A ladder of bounds on the lowest ¹Σ⁺, ³Σ⁺ and ³Π levels of BeH₂⁴⁺ (line, R = 1.25 bohr)

Two electrons move in the continuum around fixed nuclei: Be, H(1) and H(2) lie on a line in that order, with spacing R, where R = 1.25. In atomic units Ĥ = h₁ + h₂ + 1/r₁₂, with h = −∇²/2 − 4/r_Be − 1/r_H(1) − 1/r_H(2). Energies omit the nuclear repulsion, 1/1.25 + 4/1.25 + 4/2.5 = 5.6. The point group is C∞v, of whose rotations about the z axis only multiples of 45° are used to sort the states. In each of the sectors ¹Σ⁺ (totally symmetric), ³Σ⁺ and ³Π (transforming like x), the levels are E₀ ≤ E₁ ≤ …, with each multiplet counted once. Enclose E₀.

Bounds are rounded outwards (lower ones and ρ down, upper ones up). Percentage gaps come from the printed numbers.

The simplest bound unites the centres. With the hydrogen-like g_A = −∇²/2 − 6/r_A, h = (2/3)g_Be + (1/6)g_H(1) + (1/6)g_H(2), so dropping the repulsion and filling each g's shells gives at least −36 for singlets (1s²) and −22.5 for triplets (1s 2s). The states of h below −1.16 are counted by the eigenvalues above 1 of its Birman–Schwinger kernel. Expanding that in 1518 Sturmians, with a bound on the rest, shows that eigenvalue number 19 is at most 0.972, so there are only 18: 8×σ + 4×π + δ. Gaussian orbitals |i⟩ approximate those, and 7×σ + 3×π + δ more allow for correlation. Bounds on their residuals prove h ≥ Σ eᵢ|i⟩⟨i| − 1.16(1 − P), where P projects on all 33. These are the main ones used below, with their radius about the centre of charge, their mean inverse distance from each kind of centre (which shows where they sit) and their e:

orbital | √⟨r²⟩ | ⟨1/r_Be⟩ | ⟨1/r_H(1)⟩ | ⟨1/r_H(2)⟩ | e
1σ | 0.749 | 4.00 | 0.81 | 0.40 | −9.215
2σ | 1.07 | 0.98 | 1.56 | 0.72 | −3.919
1π | 1.34 | 1.04 | 0.72 | 0.41 | −3.069
3σ | 1.78 | 1.05 | 0.52 | 0.33 | −2.807
4σ | 1.9 | 0.67 | 0.80 | 1.20 | −2.501
2π | 2.1 | 0.58 | 0.64 | 0.54 | −1.908
5σ | 2.4 | 0.54 | 0.71 | 0.44 | −1.830
3π | 2.9 | 0.51 | 0.41 | 0.29 | −1.534
4π | 3.1 | 0.40 | 0.40 | 0.44 | −1.190

¹Σ⁺ has 15·16/2 (σ⊗σ) + 7·8/2 (π⊗π) + 2·3/2 (δ⊗δ) = 151 configurations. ³Σ⁺ has 15·14/2 (σ⊗σ) + 7·6/2 (π⊗π) + 2·1/2 (δ⊗δ) = 127 configurations. ³Π has 15·7 (σ⊗π) + 7·2 (π⊗δ) = 119 configurations. Without repulsion a configuration has its bare energy, the sum of its e. A state with an electron outside P is only known to lie above −9.215 − 1.16 = −10.375, a ceiling on every bound from these orbitals. Bazley's projection restores part of the repulsion: by Cauchy–Schwarz, 1/r₁₂ is at least the operator that is (Q r₁₂ Q)⁻¹ on a set Q of configurations and 0 elsewhere, so that replacement lowers every level.

Alone in Q, a configuration is lifted by 1/⟨r₁₂⟩, which is less than its true ⟨1/r₁₂⟩, while the others stay at their bare energies. The lowest few are:

sector | configuration | bare | ⟨r₁₂⟩ | bare + 1/⟨r₁₂⟩ | ⟨1/r₁₂⟩
¹Σ⁺ | (1σ)² | −9.215 − 9.215 = −18.430 | 0.5478 | −16.60 | 2.50
¹Σ⁺ | 1σ 2σ | −9.215 − 3.919 = −13.134 | 1.360 | −12.40 | 0.979
¹Σ⁺ | 1σ 3σ | −9.215 − 2.807 = −12.022 | 1.379 | −11.30 | 1.02
¹Σ⁺ | 1σ 4σ | −9.215 − 2.501 = −11.716 | 2.184 | −11.26 | 0.657
³Σ⁺ | 1σ 2σ | −9.215 − 3.919 = −13.134 | 1.412 | −12.43 | 0.834
³Σ⁺ | 1σ 3σ | −9.215 − 2.807 = −12.022 | 1.420 | −11.32 | 0.845
³Σ⁺ | 1σ 4σ | −9.215 − 2.501 = −11.716 | 2.204 | −11.26 | 0.577
³Σ⁺ | 1σ 5σ | −9.215 − 1.830 = −11.045 | 2.309 | −10.61 | 0.526
³Π | 1σ 1π | −9.215 − 3.069 = −12.284 | 1.282 | −11.50 | 0.939
³Π | 1σ 2π | −9.215 − 1.908 = −11.123 | 2.182 | −10.66 | 0.556
³Π | 1σ 3π | −9.215 − 1.534 = −10.749 | 2.610 | −10.37 | 0.483
³Π | 1σ 4π | −9.215 − 1.190 = −10.405 | 3.151 | −10.09 | 0.390

With Q made of all configurations of the lowest orbitals (12 s in all), each sector's first two levels are bounded as follows:

orbitals | size of Q in ¹Σ⁺ | E₀ ≥ | E₁ ≥ | size of Q in ³Σ⁺ | E₀ ≥ | E₁ ≥ | size of Q in ³Π | E₀ ≥ | E₁ ≥
1 | 1 | −16.605 | −13.134 | 0 | −13.134 | −12.022 | 0 | −12.284 | −11.123
2 | 3 | −16.583 | −12.382 | 1 | −12.426 | −12.022 | 0 | −12.284 | −11.123
4 | 4 | −16.578 | −12.380 | 1 | −12.426 | −12.022 | 2 | −11.503 | −11.123
5 | 7 | −16.548 | −12.377 | 3 | −12.421 | −11.716 | 3 | −11.499 | −11.123
8 | 13 | −16.534 | −12.347 | 7 | −12.398 | −11.308 | 8 | −11.490 | −10.749
13 | 22 | −16.530 | −12.342 | 13 | −12.395 | −11.305 | 18 | −11.473 | −10.645
18 | 47 | −16.516 | −12.333 | 34 | −12.388 | −11.286 | 36 | −11.471 | −10.638
26 | 79 | −16.487 | −12.309 | 61 | −12.372 | −11.274 | 72 | −11.444 | −10.616
33 | 151 | −16.243 | −12.273 | 127 | −12.354 | −11.236 | 119 | −11.421 | −10.611

For a normalized ψ of K symmetrized correlated Gaussians, λ = ⟨Ĥ⟩ is an upper bound and r = (Ĥ − λ)ψ is the residual. If λ < ρ ≤ E₁, then (Ĥ − E₀)(Ĥ − ρ) ≥ 0, which gives Temple's E₀ ≥ λ − ‖r‖²/(ρ − λ). Even with half its kinetic energy, h is certified to stay above −18.5. So with T the electrons' kinetic energy and any s > 0, Ĥ + c ≥ (T + s)/2 for c = 37 + s/2. Dividing the product by Ĥ + c discounts the residual's short wavelengths, and gives the weighted bound E₀ ≥ λ − μ(ρ + c)/(ρ − λ) for a certified μ ≥ 2⟨r|(T + s)⁻¹|r⟩. Both norms are rounded up far enough to cover the rounding of λ.

¹Σ⁺ has ρ = −12.273, s = 10 and c = 42:

K | λ | ‖r‖² | μ | Temple's bound | weighted bound | seconds
2 | −15.732 | 119 | 0.713 | −50.2 | −21.860 | 0.03
4 | −15.981 | 83.1 | 0.203 | −38.4 | −17.609 | 0.05
8 | −16.062 | 39.5 | 0.0281 | −26.5 | −16.283 | 0.1
16 | −16.0734 | 18.8 | 0.00450 | −21.03 | −16.1086 | 0.2
32 | −16.07521 | 8.65 | 0.000473 | −18.36 | −16.07891 | 0.6
64 | −16.075385 | 2.48 | 2.90×10⁻⁵ | −16.728 | −16.075612 | 1.7
128 | −16.0753957 | 1.26 | 2.34×10⁻⁶ | −16.407 | −16.0754140 | 5.9

In the last row ρ − λ = 3.8023957, so the weighted bound subtracts 2.34×10⁻⁶·29.727/3.8023957 ≤ 0.0000183.

³Σ⁺ has ρ = −11.236, s = 10 and c = 42:

K | λ | ‖r‖² | μ | Temple's bound | weighted bound | seconds
4 | −12.194 | 53.7 | 0.190 | −68.3 | −18.296 | 0.05
8 | −12.279 | 36.0 | 0.0837 | −46.8 | −14.748 | 0.1
16 | −12.325 | 21.6 | 0.0266 | −32.2 | −13.077 | 0.2
32 | −12.337 | 11.4 | 0.00415 | −22.7 | −12.453 | 0.7
64 | −12.3392 | 3.98 | 0.000406 | −15.95 | −12.3506 | 1.8
128 | −12.339385 | 1.51 | 3.52×10⁻⁵ | −13.71 | −12.340367 | 5.6
256 | −12.339397 | 1.07 | 7.18×10⁻⁶ | −13.310 | −12.339598 | 22

In the last row ρ − λ = 1.103397, so the weighted bound subtracts 7.18×10⁻⁶·30.764/1.103397 ≤ 0.000201.

³Π has ρ = −10.611, s = 10 and c = 42 (its Gaussians also reach ³Φ, which Bazley's bound puts above −10.375):

K | λ | ‖r‖² | μ | Temple's bound | weighted bound | seconds
4 | −11.309 | 51.8 | 0.155 | −85.6 | −18.280 | 0.1
8 | −11.380 | 28.8 | 0.0302 | −48.9 | −12.613 | 0.2
16 | −11.398 | 13.8 | 0.00721 | −29.0 | −11.686 | 0.5
32 | −11.4024 | 6.87 | 0.00104 | −20.09 | −11.4437 | 1.1
64 | −11.40288 | 2.55 | 0.000154 | −14.63 | −11.40899 | 3.1
128 | −11.40293 | 1.61 | 3.80×10⁻⁵ | −13.44 | −11.40444 | 9.9
256 | −11.402943 | 1.56 | 2.26×10⁻⁵ | −13.38 | −11.403839 | 25

In the last row ρ − λ = 0.791943, so the weighted bound subtracts 2.26×10⁻⁵·31.389/0.791943 ≤ 0.000896.

Here are the lower bounds together. In brackets is each one's gap to the best upper bound, relative to the ionization energy (the ion's ground energy, from a separate trial function, less this level's upper bound: −9.206 + 16.075 = 6.869 for ¹Σ⁺, −9.206 + 12.339 = 3.133 for ³Σ⁺, −9.206 + 11.402 = 2.196 for ³Π).

method | ¹Σ⁺ | ³Σ⁺ | ³Π
united centres | −36 (290%) | −22.5 (324%) | −22.5 (505%)
bare | −18.430 (34%) | −13.134 (25%) | −12.284 (40%)
Bazley, one configuration | −16.605 (7.7%) | −12.426 (2.8%) | −11.504 (4.6%)
Bazley, 33 orbitals | −16.243 (2.4%) | −12.354 (0.47%) | −11.421 (0.82%)
Temple | −16.407 (4.8%) | −13.310 (31%) | −13.38 (90%)
weighted | −16.0754140 (0.00027%) | −12.339598 (0.0064%) | −11.403839 (0.041%)
E₀ ∈ | [−16.0754140, −16.0753957] | [−12.339598, −12.339397] | [−11.403839, −11.402943]

³Σ⁺ − ¹Σ⁺ is in [3.7357977, 3.7360170], and the first row whose bound on ³Σ⁺ proves that order is "bare". ³Π − ¹Σ⁺ is in [4.6715567, 4.6724710], and the first row whose bound on ³Π proves that order is "bare". Adding 5.6 for the centres puts ¹Σ⁺ above −10.476, at least 3.121 above separated ground-state Be²⁺ + H⁺ + H⁺ (at most −(4 − 5/16)² ≤ −13.597, by a screened 1s² trial function). Adding 5.6 for the centres puts ³Σ⁺ above −6.740, at least 1.760 above separated ground-state Be³⁺ + H + H⁺ (−8 − 1/2 = −8.5). The lowest triplet is ³Σ⁺, as the same methods give ³Π ≥ −11.403839, ³Δ ≥ −10.400 and at least −10.375 in every other sector. The last trial functions have these means, which are not bounds (Σ runs over the electrons, and equivalent centres are averaged):

state | kinetic energy | r₁₂ | 1/r₁₂ | Σ1/r_Be | Σ1/r_H(1) | Σ1/r_H(2)
¹Σ⁺ | 13.600 | 0.622 | 2.182 | 7.353 | 1.636 | 0.808
³Σ⁺ | 9.739 | 1.59 | 0.736 | 4.822 | 2.312 | 1.214
³Π | 9.464 | 1.50 | 0.802 | 4.835 | 1.504 | 0.827